The ground-state spin of Fe₈ as a pair of butterflies linked at the bodies

All 8 sites are Fe³⁺ (s = 5/2). H = Σ J Sᵢ·Sⱼ over 12 bonds (model values, cm⁻¹):
J = 50 on 1–5, 2–6
J = 40 on 1–2, 5–6
J = 10 on 1–3, 1–4, 2–3, 2–4, 5–7, 5–8, 6–7, 6–8
Without diagonalizing, which total spin from 0 to 20 has the least energy E(S)? M is the total Sᶻ.

Bounds are rounded outwards (lower ones down, upper ones up). Differences and the percentage come from the printed bounds.

Lieb–Mattis fails on the loop 1–2–3–1, with its 3 antiferromagnetic bonds. A best collinear state turns 2, 5 down and frustrates 1–3, 1–4, 6–7, 6–8, for an energy −1625 + 2×250 = −1125 and |M| = 10. Others tie with it at |M| = 0 and 5.

S(A) sums the spins on the sites A, and a ⊗ b → c gives the sizes of two spins and of their sum. In a coupled state Sᵢ acts as gᵢS(A) (projection theorem), with g = 1 at first. Joining A to B adds the energy K times the product S(A)·S(B), where K = Σ J gᵢgⱼ over the bonds between them:
  Align S(1,6) to 5: g = 1/2.
  Align S(2,5) to 5: g = 1/2.
  Align S(3,4,7,8) to 10: g = 1/4.
  S(1,6) with S(2,5), 5 ⊗ 5 → 1: product (2 − 30 − 30)/2 = −29, K = 2×40×(1/2)×(1/2) + 2×50×(1/2)×(1/2) = 45, energy −1305; g scales by 1/2 and 1/2.
  S(1,2,5,6) with S(3,4,7,8), 1 ⊗ 10 → 9: product (90 − 2 − 110)/2 = −11, K = 8×10×(1/4)×(1/4) = 5, energy −55.
So min E ≤ −1305 − 55 = −1360, with S = 9. A matrix-product state certifies E(0) ≤ −1402.8. Any sector with a lower bound above that is out.

Split H − 120M into solvable pieces, whose minima add up to a lower bound. M′ is a piece's own M:
  30 S₁·S₅ − 30M′ is least at 5/2 ⊗ 5/2 → 0: 30×(−8.75) − 30×0 = −262.5; likewise S₂·S₆
  5 S(1,2,3)² − 35M′ is least at spin 5/2: 5×8.75 − 35×(5/2) = −43.75; likewise S(1,2,4)², S(5,6,7)² and S(5,6,8)²
  20 S(1,6)·S(2,5) − 20M′ is least at 5 ⊗ 5 → 0: 20×(−30) − 20×0 = −600
Bonds in several pieces get their full J: 20 + 2×10 = 40 on 1–2; 30 + 20 = 50 on 1–5 (and bonds equivalent by symmetry). The pieces' fields total 2×35 + 30 + 20 = 120 on 1, 2, 5, 6; 35 on 3, 4, 7, 8. The field missing on single spins costs at most 4×85×(5/2) = 850. Subtract the squares' s(s+1) terms, 525. The sum is −2×262.5 − 4×43.75 − 600 − 850 − 525 = −2675, so at M = S, E(S) ≥ −2675 + 120S. That reaches −1402.8 at S ≈ 10.60, and excludes S ≥ 11.

A moment bound minimizes ⟨H⟩ requiring only ⟨O†O⟩ ≥ 0 for spin polynomials O of a given degree (at degree 3, scalars and vectors on connected sites), and that S² acts as S(S+1) in the moments used. Optimality adds two facts about a sector's lowest state: ⟨[H, Sᵢ·Sⱼ×Sₖ]⟩ = 0, and ⟨[O, [H, O]]⟩ ≥ 0 for O = Σ c Sᵢ·Sⱼ. Certified bounds on E(S) (costs are for S = 0), with a dash where one wasn't run:
S | multiplets | degree 1 (7 moments, <0.1 s) ≥ | degree 2 (67, <0.1 s) ≥ | + optimality (67, 0.1 s) ≥ | + degree 3 (258, 1 s) ≥ | trial ≤
0 | 2666 | −1662.6 | −1421.2 | −1414.7 | −1403.4 | −1402.8
1 | 7700 | −1661.7 | −1420.5 | −1414.1 | −1403.0 | −1401.9
2 | 11,900 | −1660.0 | −1419.0 | −1412.8 | −1401.8 | –
3 | 14,875 | −1657.4 | −1416.6 | −1410.5 | −1399.9 | –
4 | 16,429 | −1653.9 | −1413.2 | −1407.4 | −1397.2 | –
5 | 16,576 | −1649.6 | −1408.8 | −1403.3 | −1393.8 | –
6 | 15,520 | −1644.4 | −1403.2 | −1398.2 | – | –
7 | 13,600 | −1638.4 | −1396.1 | – | – | –
8 | 11,200 | −1631.5 | −1387.2 | – | – | –
9 | 8680 | −1623.8 | −1376.4 | – | – | −1360.0
10 | 6328 | −1615.1 | −1356.7 | – | – | –
The spins not listed are already excluded.

Degree 1 removes none; degree 2 removes S = 7 to 10; optimality removes S = 6; degree 3 removes S = 2 to 5. E(0) is enclosed to 0.6 cm⁻¹ (0.043% of 1402.8). The bounds don't decide between S = 0 and 1. The trial energy for S = 1 is 0.9 cm⁻¹ above that for 0, and E(1) is enclosed to 1.1.

Uncertified, symmetrized ⟨Sᵢ·Sⱼ⟩ at S = 0 in the last relaxation (trial state in brackets), for one bond of each symmetry class: −6.50 (−6.51) on 1–2, −1.46 (−1.45) on 1–3, −7.66 (−7.66) on 1–5.